17 free fermions in a polyomino of 14 squares

· · · · A · ·
· B C D E · ·
F G H I J K L
· · M · N · ·

A to N are unit squares. Spinless fermions fill the lowest 17 levels λₙ of the continuum −∇² in their union, which has hard walls. Bound each level and the total energy. How evenly do they spread?

Bounds are rounded outwards (lower ones down, upper ones up). Gaps and percentages come from the printed bounds.

With area 14, the Li–Yau bound on the sum is 2π×17²/14 ≥ 129.7. Cutting the region into rectangles, and freeing each side that isn't entirely wall, lowers every level. A rectangle's levels are π² times the sum of (half-waves/length)² along x and y:

piece | size | hard on | levels/π²
A | 1×1 | left, right, top | 1 + (1/2)² = 5/4; too high: 1 + (3/2)² = 13/4
BG | 1×2 | bottom, top | 0 + (1/2)² = 1/4; 0 + 1 = 1; 1 + (1/2)² = 5/4; too high: 1 + 1 = 2
CDHI | 2×2 | top | 0 + (1/4)² = 1/16; (1/2)² + (1/4)² = 5/16; 0 + (3/4)² = 9/16; (1/2)² + (3/4)² = 13/16; 1 + (1/4)² = 17/16; too high: 0 + (5/4)² = 25/16
EJ | 1×2 | no side | 0 + 0 = 0; 0 + (1/2)² = 1/4; 0 + 1 = 1; 1 + 0 = 1; 1 + (1/2)² = 5/4; too high: 1 + 1 = 2
F | 1×1 | left, bottom, top | (1/2)² + 1 = 5/4; too high: (3/2)² + 1 = 13/4
KL | 2×1 | right, bottom, top | (1/4)² + 1 = 17/16; too high: (3/4)² + 1 = 25/16
M, N | 1×1 | left, right, bottom | 1 + (1/2)² = 5/4; too high: 1 + (3/2)² = 13/4

Hard partitions raise every level:

piece | size | levels/π²
A, F, M, N | 1×1 | 1 + 1 = 2; too high: 1 + 2² = 5
BCDEGHIJ | 4×2 | (1/4)² + (1/2)² = 5/16; (1/2)² + (1/2)² = 1/2; (3/4)² + (1/2)² = 13/16; (1/4)² + 1 = 17/16; (1/2)² + 1 = 5/4; 1 + (1/2)² = 5/4; (3/4)² + 1 = 25/16; (5/4)² + (1/2)² = 29/16; 1 + 1 = 2; (1/4)² + (3/2)² = 37/16; (1/2)² + (3/2)² = 5/2; (3/2)² + (1/2)² = 5/2; too high: (5/4)² + 1 = 41/16
KL | 2×1 | (1/2)² + 1 = 5/4; 1 + 1 = 2; too high: (3/2)² + 1 = 13/4

Crouzeix–Raviart levels μₙ on triangles of diameter at most h give 1/λₙ ≤ 1/μₙ + (0.1893h)² (Liu). This proves λ₂₀ ≥ 24.9, which lets the Lehmann–Goerisch method turn 19 piecewise polynomial Ritz functions into lower bounds. Level by level, there are four lower bounds and two upper ones:

n | ≥ cut | ≥ enclosing 7×4 box | ≥ Liu | ≥ Lehmann | ≤ Ritz | ≤ partitioned
1 | 0 | 0.81 | 2.74 | 2.77059 | 2.77061 | 3.09
2 | 0.61 | 1.42 | 4.24 | 4.29963 | 4.29966 | 4.94
3 | 2.46 | 2.42 | 6.78 | 6.87535 | 6.87539 | 8.02
4 | 2.46 | 2.66 | 8.32 | 8.46552 | 8.46558 | 10.49
5 | 3.08 | 3.27 | 9.27 | 9.42433 | 9.42440 | 12.34
6 | 5.55 | 3.83 | 10.13 | 10.27803 | 10.27809 | 12.34
7 | 8.01 | 4.28 | 11.51 | 11.64723 | 11.64728 | 12.34
8 | 9.86 | 5.65 | 12.56 | 12.73219 | 12.73224 | 15.43
9 | 9.86 | 5.69 | 13.51 | 13.71687 | 13.71693 | 17.89
10 | 9.86 | 5.75 | 14.22 | 14.46403 | 14.46412 | 19.74
11 | 10.48 | 6.35 | 14.82 | 15.06759 | 15.06770 | 19.74
12 | 10.48 | 7.36 | 15.53 | 15.81238 | 15.81251 | 19.74
13 | 12.33 | 7.50 | 16.60 | 16.88605 | 16.88613 | 19.74
14 | 12.33 | 7.86 | 18.10 | 18.42210 | 18.42229 | 19.74
15 | 12.33 | 8.77 | 19.35 | 19.73919 | 19.73922 | 19.74
16 | 12.33 | 9.71 | 21.27 | 21.71256 | 21.71437 | 22.83
17 | 12.33 | 10.07 | 21.82 | 22.30185 | 22.30350 | 24.68

Below, bracketing sums the cut and partitioned columns, and the finer Liu row and the last row sum theirs. The other rows are separate runs. Rows with a polynomial degree use Lehmann–Goerisch and Ritz, on meshes that are plain or graded towards the re-entrant corners. Liu's totals are compared with the last upper bound.

method | size | total ≥ | total ≤ | gap/upper | time
bracketing | 8 and 6 pieces | 134 | 263 | 49% | –
Liu, h = 0.50 | 312 edges | 179.7 | – | 20% | 30 ms
Liu, h = 0.13 | 5280 edges | 220.7 | – | 1.7% | 0.5 s
degree 2 | 89 functions | no bound, as Ritz value 19 is 27.58 | 246.9 | – | 6 ms
degree 3 | 217 functions | 217.3 | 226.2 | 3.9% | 20 ms
degree 3, graded | 931 functions | 222.8 | 225.1 | 1.0% | 70 ms
degree 5, graded | 4701 functions | 224.6154 | 224.6201 | 0.0021% | 0.4 s

A uniform gas would have 1.21 particles per unit area. The trial determinant has these densities, uncertified:

   ·    ·    ·    · 0.94    ·    ·
   · 1.05 1.41 1.38 1.36    ·    ·
0.86 1.25 1.70 1.40 1.67 1.12 0.90
   ·    · 1.00    · 0.96    ·    ·